Young-diagram inequalities for the SU(3) four-leg ladder

For each n ∈ ℤ, the sites aₙ, bₙ, cₙ and dₙ have three states (colours), P swaps two sites, and

H = Σₙ [2 [P(aₙ, aₙ₊₁) + P(bₙ, bₙ₊₁) + P(cₙ, cₙ₊₁) + P(dₙ, dₙ₊₁)] + 3 [P(aₙ, bₙ) + P(bₙ, cₙ) + P(cₙ, dₙ)]].

Bound the ground-state energy per cell, e, in exact rationals.

Bounds and percentage ranges are rounded outwards (lower ends down, upper ends up), but values after ≈ are rounded to the nearest. The gap and percentages come from the printed bounds.

Averaged over n, let x = ⟨P(aₙ, aₙ₊₁) + P(dₙ, dₙ₊₁)⟩/2, y = ⟨P(bₙ, bₙ₊₁) + P(cₙ, cₙ₊₁)⟩/2, z = ⟨P(aₙ, bₙ) + P(cₙ, dₙ)⟩/2 and u = ⟨P(bₙ, cₙ)⟩, so that e = 4x + 4y + 6z + 3u. A block here is two groups of sites, with one coupling inside each and one between them. The sum P(A) of all swaps in a group equals Σ(column − row) over the boxes of its Young diagram, which has at most three rows and is written by row lengths. The swaps across are P(A; B) = P(A ∪ B) − P(A) − P(B), and α⊗β → γ gives the diagrams of A, B and A ∪ B. A block's lowest level, averaged over its images under the lattice's symmetries, is a linear inequality on the means, and a linear program combines these.

Single bonds give x ≥ −1, y ≥ −1, z ≥ −1 and u ≥ −1, so e ≥ −4 − 4 − 6 − 3 = −17. Such blocks of three gain nothing in x, y, z and u alone.

Blocks of four sites:
- P(a₁, b₂; b₁, a₂) is least for [11]⊗[2] → [211], at −2 + 1 − 1 = −2, tied with [2]⊗[11] → [211] and [2]⊗[2] → [22], so x + y + 2z ≥ −2 (the last optimum had −4).
- P(a₁, b₂, a₃; a₂) is least for [21]⊗[1] → [211], at −2 − 0 = −2, so 2x + z ≥ −2 (was −3).
- P(b₁, c₂; c₁, b₂) is least for [11]⊗[2] → [211], at −2 + 1 − 1 = −2, tied with [2]⊗[11] → [211] and [2]⊗[2] → [22], so y + u ≥ −1 (was −2).
Then e = (8/3)(x + y + 2z) + (2/3)(2x + z) + (4/3)(y + u) + (5/3)u ≥ −16/3 − 4/3 − 4/3 − 5/3 = −29/3 ≈ −9.6667. An optimal point is x = −2/3, y = 0, z = −2/3, u = −1. Such blocks of five or six gain nothing in x, y, z and u alone.

Bring in the uncoupled p = ⟨P(aₙ, cₙ) + P(bₙ, dₙ)⟩/2, which must cancel in the end:
- P(a₁, b₂, c₂, a₃; a₂) is least for [22]⊗[1] → [221], at −2 − 0 = −2, tied with [31]⊗[1] → [311], so 2x + z + p ≥ −2.
- 2P(a₁, c₁; b₁) − P(a₁, c₁) is least for [11]⊗[1] → [111], at 2(−3 + 1) − (−1) = −3, tied with [2]⊗[1] → [21], so 2z + 2u − p ≥ −3.
Then e = 2(x + y + 2z) + (1/2)(2x + z) + (1/2)(2x + z + p) + 2(y + u) + (1/2)(2z + 2u − p) ≥ −4 − 1 − 1 − 2 − 3/2 = −19/2 = −9.5. An optimal point is x = −7/10, y = −1/10, z = −3/5, u = −9/10, p = 0.

Bring in the uncoupled q = ⟨P(aₙ, cₙ₊₁) + P(bₙ, dₙ₊₁) + P(cₙ, aₙ₊₁) + P(dₙ, bₙ₊₁)⟩/4, r = ⟨P(aₙ, bₙ₊₁) + P(bₙ, aₙ₊₁) + P(cₙ, dₙ₊₁) + P(dₙ, cₙ₊₁)⟩/4 and t = ⟨P(aₙ, aₙ₊₂) + P(dₙ, dₙ₊₂)⟩/2, which must cancel in the end:
- P(a₁, a₂, b₂; b₁, c₂, a₃) + 2P(a₁, a₂, b₂) is least for [111]⊗[111] → [222], at (−3 + 3 + 3) + 2×(−3) = −3, tied with four others, so 3x + y + 3z + u + p + q + 4r + t ≥ −3.
- 2P(b₁, a₂; a₁) − P(b₁, a₂) is least for [11]⊗[1] → [111], at 2(−3 + 1) − (−1) = −3, tied with [2]⊗[1] → [21], so 2x + 2z − r ≥ −3.
- 3P(a₁, b₂, a₃; a₂) − P(a₁, b₂, a₃) is least for [21]⊗[1] → [211], at 3(−2 − 0) − 0 = −6, tied with [3]⊗[1] → [31], so 6x + 3z − 2r − t ≥ −6.
- −2P(b₁, c₁; a₂) + P(b₁, c₁) is least for [11]⊗[1] → [21], at −2(0 + 1) + (−1) = −3, tied with [2]⊗[1] → [3], so u − 2q − 2r ≥ −3.
Then e = (130/69)(x + y + 2z) + (10/69)(3x + y + 3z + u + p + q + 4r + t) + (6/23)(2x + z + p) + (10/69)(2x + 2z − r) + (10/69)(6x + 3z − 2r − t) + (136/69)(y + u) + (28/69)(2z + 2u − p) + (5/69)(u − 2q − 2r) ≥ −260/69 − 10/23 − 12/23 − 10/23 − 20/23 − 136/69 − 28/23 − 5/23 = −217/23 ≈ −9.4348. An optimal point is x = −14/23, y = −2/23, z = −15/23, u = −21/23, p = −3/23, q = 13/23, r = 11/23, t = −13/23.

All two-group blocks of up to six among nine consecutive sites (ordered a₁, b₁, c₁, d₁, a₂, …), with 16 unknowns, stay at −217/23. The uncoupled p, q, r and t were picked with hindsight, by trying subsets of the means in this program's certificate.

From above, take products of antisymmetrized blocks. A swap is −1 inside one, and between blocks its mean is the chance of equal colours. Periods of 1, 2 and 3 cells were searched.
- Single sites, repeated every two cells: give colour 1 to a₁, c₁, b₂, d₂ and colour 2 to b₁, d₁, a₂, c₂. Then x = 0, y = 0, z = 0 and u = 0, so e ≤ 0.
- Pairs, repeated every two cells: antisymmetrize a₁b₁ in colours {1, 2}, c₁d₁ in colours {1, 3}, a₂b₂ in colours {1, 3} and c₂d₂ in colours {1, 2}. Then x = 1/4, y = 1/4, z = −1 and u = 1/4, so e ≤ −13/4 = −3.25.
- Up to three sites, repeated every three cells: antisymmetrize a₁b₁c₁ in a singlet, d₁c₂d₂ in a singlet, a₂b₂a₃ in a singlet and b₃c₃d₃ in a singlet. Then x = (4×1/3 − 2×1)/6 = −1/9, y = 1/3, z = (−4×1 + 2×1/3)/6 = −5/9 and u = (−2×1 + 1/3)/3 = −5/9, so e ≤ −37/9 ≈ −4.1111.

Numerically, weighted clusters of 9 sites certify e ≥ −8.407 (0.4 s for the best cluster tried), and a matrix-product state of bond dimension 32 certifies e ≤ −6.802 (4 s). The gap between the rational bounds −217/23 and −37/9 is 5.32, about 43% of the best upper bound's depth below the infinite-temperature energy of 17/3. By the numerical bounds, the rational lower bound's own error is 19 to 50% of that gap.

The matrix-product state has x = −0.266, y = 0.123, z = −0.629, u = −0.819, p = −0.157, q = 0.432, r = 0.431 and t = 0.273 (uncertified).

With coupling J on the z and u bonds, e = 4x + 4y + 2Jz + Ju. Leaving out the uncoupled pairs, the inequalities above give:

J | optimal x, y, z, u | e ≥
0 to 16/7 | −1, −1, 0, 0 | −8
16/7 to 4 | −2/3, 0, −2/3, −1 | −8/3 − (7/3)J
4 to 8 | −1/2, 1/2, −1, −1 | −3J